Testing a 2-RDM bound against second-order perturbation theory: 6 electrons in 5 orbitals of the molecule FC(=C=S)OCl with its C2–O bond stretched to 1.80 Å

The molecule C₂ClFOS (SMILES FC(=C=S)OCl, with its heavy atoms numbered from the left), with its C2–O bond stretched from 1.27 to 1.80 Å. Bond lengths in Å: O–Cl 1.86. We keep 6 electrons in 5 localized RHF/6-31G* orbitals, and freeze the other 56. Filled in the mean field: 1 = σ(C2–O), 2 = σ(O–Cl), 3 = p(O). Empty: 4 = σ*(O–Cl), 5 = σ*(C2–O).

H = Σ h_pq E_pq + ½ Σ (pq|rs)(E_pq E_rs − δ_qr E_ps), where E_pq = a_p†a_q + b_p†b_q, and a and b annihilate up and down electrons. Our bounds are for this finite model, defined by these rounded integrals, with h_pq = h_qp, (pq|rs) = (qp|rs) = (rs|pq) and all others zero. Repulsion integrals under 4 were replaced by their mean field. All energies are in millihartree.
h11 = −3386, h22 = −3214, h33 = −3520, h44 = −2629, h55 = −2555, h12 = −154, h13 = 2, h14 = −56, h15 = 664, h24 = −753, h25 = −40, h35 = −6, h45 = −54
(11|11) = 660, (11|22) = 446, (11|33) = 580, (11|44) = 420, (11|55) = 588, (22|22) = 595, (22|33) = 536, (22|44) = 537, (22|55) = 386, (33|33) = 784, (33|44) = 510, (33|55) = 499, (44|44) = 526, (44|55) = 368, (55|55) = 596
(12|12) = 25, (13|13) = 38, (14|14) = 18, (15|15) = 183, (23|23) = 28, (24|24) = 177, (25|25) = 16, (34|34) = 23, (35|35) = 20, (45|45) = 15
(11|12) = 13, (11|14) = 8, (11|15) = −78, (11|24) = 155, (11|25) = −16, (11|45) = 11, (22|12) = 34, (22|14) = 21, (22|15) = −123, (22|24) = 74, (22|25) = 16, (22|45) = 11, (33|12) = 23, (33|14) = 11, (33|15) = −187, (33|24) = 205, (33|25) = 16, (33|35) = 6, (33|45) = 29, (44|12) = 24, (44|14) = 14, (44|15) = −123, (44|24) = 62, (44|25) = 18, (44|45) = 14, (55|12) = −5, (55|13) = −4, (55|24) = 128, (55|25) = −17, (55|45) = 15
(12|14) = 19, (12|15) = −23, (12|24) = 10, (12|25) = −10, (12|45) = −13, (13|23) = 9, (13|34) = 6, (13|35) = −24, (14|15) = −10, (14|24) = 6, (14|25) = −11, (14|45) = −13, (15|24) = −75, (15|25) = −21, (15|35) = −4, (15|45) = −12, (23|34) = 23, (24|45) = 16, (25|45) = 12

To see why a bound on the energy E of the lowest singlet is loose, we weaken the correlation. Let F = Σ ε_p n_p, where ε is the diagonal of the Fock matrix, and replace H by F + λ(H − F). Does the bound get the energy right to second order in λ, and which conditions make it do so? The variational 2-RDM (two-electron reduced density matrix) lower bound, or bootstrap, is a semidefinite program. Its unknowns are the one- and two-body moments (expectation values), and it minimizes ⟨H⟩ under conditions that the true state meets. The moments that it finds, the minimizer, need not be those of any state. They can be taken real, and averaged over spin rotations. We start with the sum rules ⟨N⟩ = 6, ⟨E_pq N⟩ = 6⟨E_pq⟩ and ⟨S²⟩ = 0, and with ⟨O†O⟩ ≥ 0 for every O that removes two electrons (the P condition), adds two (Q) or moves one (G). At each step we try further conditions, shortlist them by their results, and from that list keep the cheapest that gains at least half as much as the best, as λ → 0 when we aim at weak coupling and otherwise at λ = 1. But if we aim at weak coupling and some get the second order right, we keep the cheapest of those.

For orbital 1, say, α1 = a1†a1, β1 = b1†b1, α1′ = 1 − α1, n1 = E11, m1 = 2 − n1, S1 is its spin, and s1 and d1 project on single and double occupation. A configuration lists the number of electrons in each orbital. The upper bound comes from a trial state, here the lowest singlet eigenvector, at −12208.983. Its main configurations, with their weights rounded down, are 22200 93.5%, 20220 2.9%, 02202 2.4%, 11211 0.57%, 11202 0.11%, 00222 0.10%. Numbers are computed in floating point unless they are called proved. Proved bounds are rounded outwards. Unproved energies and gains can be off by 1 in their last digit, as we round them so that they add up. Working uses the printed numbers, an expectation value given without working uses the unrounded moments, and a 0 may be a small number rounded.

The ε_p = h_pp + Σ_i [2(pp|ii) − (pi|pi)], summed over filled i, are −737, −708, −570, 87 and 172. The mean-field determinant has ⟨H⟩ = −12135.
Second-order perturbation theory lowers the energy by λ² times the sum over excitations of a squared matrix element divided by the rise in F. That is 177²/1590 ≈ 19.70 for 22→44, 183²/1818 ≈ 18.42 for 11→55, 4(11² − (−11)·(−75) + 75²)/1704 ≈ 11.55 for 12→45, 2·21²/1789 ≈ 0.49 for 12→55, 23²/1314 ≈ 0.40 for 33→44, 20²/1484 ≈ 0.27 for 33→55, 18²/1648 ≈ 0.20 for 11→44, 16²/1760 ≈ 0.15 for 22→55 and 0.18 for the rest, which add up to 51.36.

At λ = 1, ½ and ¼, the lowest singlet's energy less the determinant's, divided by λ², is −73.983, −60.096 and −55.305. The gaps that P, Q and G leave, divided by λ², are 2.698, 1.312 and 0.992. Their limit as λ → 0 comes from another semidefinite program, for the first- and second-order changes in the moments, and is 0.821. It isn't zero, so P, Q and G get even the second-order energy wrong.

Step 1. We aim at weak coupling, and look at λ = ¼, with the lowest eigenvector there as the trial state. We show a few of the moments, rounded, in units of 10⁻⁶. We mostly pick ones that differ a lot from the trial state's, or that a test below depends on.
moment | meaning | trial state | minimizer
d4 | σ*(O–Cl) doubly occupied | 965 | 1016
m1n4 | holes in σ(C2–O) times electrons in σ*(O–Cl) | 477 | 1150
m2n5 | holes in σ(O–Cl) times electrons in σ*(C2–O) | 503 | 1154
n4n5 | electrons in σ*(O–Cl) times electrons in σ*(C2–O) | 438 | 1165
S2·S4 | spin correlation of σ(O–Cl) and σ*(O–Cl) | −308 | −292
E51² | a pair from σ(C2–O) to σ*(C2–O) | −55189 | −56304
E52E14 | electrons from σ(O–Cl) to σ*(C2–O) and from σ*(O–Cl) to σ(C2–O) | 84 | 399
Against the trial state, the minimizer changes the terms of H that move no electrons by +0.069. Among the others, it saves most on moving a pair from σ(C2–O) to σ*(C2–O) (−0.051), then a pair from σ(O–Cl) to σ*(O–Cl) (−0.051).
With K = n4 + n5 electrons excited, ⟨K(K − 1)⟩/⟨K⟩ would be 1 for double excitations alone. It is 1.00 in the trial state and 1.34 in the minimizer, whose excitations come in larger bunches.

To leading order, a double excitation's probability is the square of its amplitude, the moment that moves two electrons from given filled to given empty spin orbitals. So the sum of those squares, divided by half the number of excited electrons, should be at most 1 to that order. It is 0.998 in the trial state and 1.020 in the minimizer, which gets more amplitude than it pays for in excited electrons.

To find the numbered tests, we scan thousands of simple inequalities at the minimizer, and pick a few that it breaks, favouring short ones with a large estimated gain.

Erdahl's T1 condition is ⟨O†O + OO†⟩ ≥ 0 for any sum O of products of three annihilators. The three-body terms cancel.
(1) This tests the amplitude for moving two electrons from σ(O–Cl) and σ*(O–Cl) to σ(C2–O) and σ*(C2–O) with the T1 operators u = a1a5b5, v = a2a4b5 and w = a2b4a5, writing (u,v) for ⟨u†v + vu†⟩.
(u,u) = ⟨α1α5β5 + α1′α5′β5′⟩ = ⟨α1′ − α1′α5 − α1′β5 + α5β5⟩ = 1025 − 1022 − 824 + 842 = 21
(v,v) = ⟨α2α4β5 + α2′α4′β5′⟩ = ⟨α2′ − α2′α4 − α2′β5 + α4β5⟩ = 1184 − 1177 − 314 + 318 = 11
(w,w) = ⟨α2β4α5 + α2′β4′α5′⟩ = ⟨α2′ − α2′β4 − α2′α5 + β4α5⟩ = 1184 − 982 − 263 + 318 = 257
(u,v) = ⟨a1†a5†a4a2⟩ = −3
(u,w) = ⟨−a1†b5†b4a2⟩ = −194
(v,w) = ⟨−a4†b5†b4a5⟩ = −54
For O = 2u + v + w, (O,O) = 4(21) + 11 + 257 + 4(−3) + 4(−194) + 2(−54) = −544, which is impossible. The trial state gives 137.

(2) The spin of σ(O–Cl) can couple to σ*(O–Cl) only while that holds one electron, and S2·S4 is −¾ in a singlet and ¼ in a triplet. So S2·S4 ≥ −¾ s4.
⟨¾ s4 + S2·S4⟩ = ¾(380) + (−292) = −7, which is impossible. The trial state gives 16.3.

T2 is like T1, but for products of a creator followed by two annihilators. T2′ extends T2 by letting each of its two squares add its own single annihilators, on any of the same orbitals, to O. Braces limit O to some orbitals. Three sets in braces give the orbitals for each of O's three factors. Doublet or quartet limits O to that spin. We can ask that a few orbitals have a positive reduced density matrix, with only the electron numbers and spins that the other orbitals can complete. Its higher moments are new unknowns, shared with any other condition on those orbitals.
A condition's cost is its number of Lagrange multipliers: one for an equation or inequality, and r(r + 1)/2 for each spin block with r rows, which makes 1000 for P, Q and G.
Several candidates are chosen in advance, with each factor on all the filled or all the empty orbitals. They include two blocks of T2′ that we already expect, together, to get the second order right. To search for good orbitals for another condition, we estimate the gains of many choices at the λ that we look at, solve with up to three of the most promising, and list the best at that λ. Other candidates may just take the orbitals of a numbered test. In all we solve with 16 conditions, and list 13.
condition | cost | gap/λ² at 1 | at ½ | at ¼ | as λ → 0
density matrix of {2,4} | 15 | 2.698 | 1.306 | 0.985 | 0.819
quartet T1 | 55 | 2.698 | 1.312 | 0.992 | 0.821
(1) for every choice of orbitals | 120 | 2.665 | 1.221 | 0.906 | 0.782
T2′ on {1,2}†{2}{4,5} | 146 | 2.266 | 0.988 | 0.695 | 0.564
T2 on {4,5}†{1,2}{4,5} | 172 | 1.985 | 0.476 | 0.181 | 0.092
density matrices of {1,2,5} and {1,4,5} | 182 | 1.976 | 0.613 | 0.363 | 0.260
T2 on {4,5}†{1,2,3}{1,2,3} | 192 | 2.698 | 1.312 | 0.992 | 0.821
T1 on {1,2,4,5} | 220 | 1.809 | 0.504 | 0.306 | 0.260
T2′ on {1,2,3}†{4,5}{4,5} | 259 | 2.061 | 0.633 | 0.259 | 0.051
T2 on {4,5}†{1,2,3}{4,5} | 378 | 1.977 | 0.468 | 0.174 | 0.088
T2′ on {4,5}†{1,2,3}{1,2,3} | 427 | 2.312 | 0.680 | 0.294 | 0.113
T2′ on {1,2,3}†{4,5}{4,5} plus T2′ on {4,5}†{1,2,3}{1,2,3} | 686 | 2.061 | 0.630 | 0.253 | 0.000
T2 on {1,2,3}†{1,2,3}{4,5} | 837 | 1.951 | 0.517 | 0.208 | 0.087
The cheapest that gets the second order right, to these digits, is T2′ on {1,2,3}†{4,5}{4,5} plus T2′ on {4,5}†{1,2,3}{1,2,3}. We keep T2′ on {1,2,3}†{4,5}{4,5} plus T2′ on {4,5}†{1,2,3}{1,2,3}.

Step 2. We aim at full strength, and look at λ = 1. The unit is now 10⁻⁴.
moment | meaning | trial state | minimizer
m3 | holes in p(O) | 20 | 56
m1n5 | holes in σ(C2–O) times electrons in σ*(C2–O) | 1125 | 1191
n4n5 | electrons in σ*(O–Cl) times electrons in σ*(C2–O) | 109 | 230
E51E42 | electrons from σ(C2–O) to σ*(C2–O) and from σ(O–Cl) to σ*(O–Cl) | 1365 | 1549
E52E14 | electrons from σ(O–Cl) to σ*(C2–O) and from σ*(O–Cl) to σ(C2–O) | 4 | 46
Against the trial state, the minimizer changes the terms of H that move no electrons by +3.78. Among the others, it saves most on moving two electrons from σ(C2–O) and σ(O–Cl) to σ*(O–Cl) and σ*(C2–O) (−2.83), then an electron from σ(C2–O) to σ*(C2–O) (−0.86), then an electron from σ(O–Cl) to σ*(O–Cl) (−0.85).
⟨K(K − 1)⟩/⟨K⟩ is 1.24, against 1.06 in the trial state.

(3) This tests the amplitude for moving two electrons from σ(O–Cl) and σ*(O–Cl) to σ(C2–O) and σ*(C2–O) with the T1 operators u = a1b1a5, v = a1a2b4 and w = a3b3a5.
(u,u) = ⟨α1β1α5 + α1′β1′α5′⟩ = ⟨α5 + α1′β1′ − α1′α5 − β1′α5⟩ = 328 + 279 − 311 − 285 = 11
(v,v) = ⟨α1α2β4 + α1′α2′β4′⟩ = ⟨β4 + α1′α2′ − α1′β4 − α2′β4⟩ = 364 + 35 − 58 − 320 = 21
(w,w) = ⟨α3β3α5 + α3′β3′α5′⟩ = ⟨α5 + α3′β3′ − α3′α5 − β3′α5⟩ = 328 + 27 − 19 − 18 = 318
(u,v) = ⟨−a5†b1†b4a2⟩ = −21
(u,w) = ⟨a3†b3†b1a1⟩ = 60
(v,w) = 0
For O = 5u + 3v − w, (O,O) = 25(11) + 9(21) + 318 + 30(−21) − 10(60) − 6(0) = −448, which is impossible. The trial state gives 283.

We solve with 10 conditions, and list 7.
condition | cost | gap/λ² at 1 | at ½ | at ¼ | as λ → 0
(3) with any coefficients | 6 | 1.991 | 0.574 | 0.221 | 0.000
quartet T2 on {1,4}†{1,4,5}{2,4,5} | 78 | 1.596 | 0.358 | 0.118 | 0.000
T1 on {1,2,3}{1,2,3}{4,5} | 192 | 1.871 | 0.427 | 0.145 | 0.000
T2′ on {2,4}†{1,4,5}{1,4,5} | 372 | 1.588 | 0.403 | 0.148 | 0.000
T2 on {4,5}†{1,2,3}{4,5} | 378 | 1.791 | 0.385 | 0.112 | 0.000
doublet T1 on {2,4}{1,3,4}{1,2,3,5} | 435 | 1.211 | 0.297 | 0.107 | 0.000
T2 on {1,2,3}†{1,2,3}{4,5} | 837 | 1.772 | 0.388 | 0.111 | 0.000
We keep quartet T2 on {1,4}†{1,4,5}{2,4,5}.

Step 3. We aim at full strength, and look at λ = 1.
moment | meaning | trial state | minimizer
m3 | holes in p(O) | 20 | 64
m3n5 | holes in p(O) times electrons in σ*(C2–O) | 13 | 95
E42m1 | an electron from σ(O–Cl) to σ*(O–Cl), times holes in σ(C2–O) | 47 | 90
E51E42 | electrons from σ(C2–O) to σ*(C2–O) and from σ(O–Cl) to σ*(O–Cl) | 1365 | 1500
E52E45 | electrons from σ(O–Cl) to σ*(C2–O) and from σ*(C2–O) to σ*(O–Cl) | −12 | −62
Against the trial state, the minimizer changes the terms of H that move no electrons by +3.07. Among the others, it saves most on moving two electrons from σ(C2–O) and σ(O–Cl) to σ*(O–Cl) and σ*(C2–O) (−2.01), then an electron from σ(O–Cl) to σ*(O–Cl) (−0.84), then an electron from σ(C2–O) to σ*(C2–O) (−0.72).

(4) This tests the amplitude for moving an electron from σ(O–Cl) to σ*(O–Cl) with the T2 operators u = b1†a1a2, v = b2†a2a4 and w = b5†a2a5.
(u,u) = ⟨α1β1′α2 + α1′β1α2′⟩ = ⟨β1′ − α1′β1′ + α1′α2′ − β1′α2′⟩ = 309 − 265 + 15 − 42 = 17
(v,v) = ⟨α2β2′α4 + α2′β2α4′⟩ = ⟨α2′ − α2′β2′ − α2′α4 + β2′α4⟩ = 348 − 309 − 340 + 316 = 15
(w,w) = ⟨α2α5β5′ + α2′α5′β5⟩ = ⟨α5 − α2′α5 + α2′β5 − α5β5⟩ = 326 − 29 + 40 − 290 = 47
(u,v) = ⟨a4†b1†b2a1⟩ = −6
(u,w) = ⟨a1†b5†b1a5⟩ = 26
(v,w) = ⟨−a4†b5†b2a5⟩ = 6
For O = 5u + 3v − 3w, (O,O) = 25(17) + 9(15) + 9(47) + 30(−6) − 30(26) − 18(6) = −85, which is impossible. The trial state gives 123.

We solve with 9 conditions, and list 7.
condition | cost | gap/λ² at 1 | at ½ | at ¼ | as λ → 0
T1 on {1,2,3}{4,5}{4,5} | 84 | 1.588 | 0.331 | 0.102 | 0.000
T2 on {1,2,5}†{2}{1,4,5} | 216 | 1.549 | 0.344 | 0.113 | 0.000
T2 on {4,5}†{1,2,3}{4,5} | 378 | 1.509 | 0.290 | 0.079 | 0.000
density matrix of {1,2,4,5} | 475 | 0.064 | 0.009 | 0.002 | 0.000
T2 on {1,4,5}†{1,5}{1,2,4} | 681 | 1.108 | 0.190 | 0.051 | 0.000
T2 on {1,2,3}†{1,2,3}{4,5} | 837 | 1.500 | 0.279 | 0.074 | 0.000
all of T1 | 875 | 0.627 | 0.137 | 0.032 | 0.000
We keep the density matrix of {1,2,4,5}.

At λ = 1 the gap is now 0.064, and the error in the second-order energy has gone from 0.821 to 0.000. Leaving out each addition in turn would lose 0.001, 0.000 and 1.532 at λ = 1. For comparison, P, Q and G would leave 0.816 with all of T1 at a cost of 875, or 0.126 with all of T2′ at a cost of 10455.

For the conditions that we kept, the Lagrange multipliers write H as a constant plus terms with nonnegative expectation values (a sum-of-squares certificate, too long to print). Rounding them and the trial state, checking in exact arithmetic and rounding the result outwards proves −12209.048 ≤ E ≤ −12208.982.
Evaluating the certificate in the trial state shows where the remaining gap is, rounded so as to add up: 0.032 in P, 0.018 in Q, 0.006 in G, 0.001 in T2′ on {1,2,3}†{4,5}{4,5} plus T2′ on {4,5}†{1,2,3}{1,2,3} and 0.007 in the density matrix of {1,2,4,5}. The other condition has under 0.001.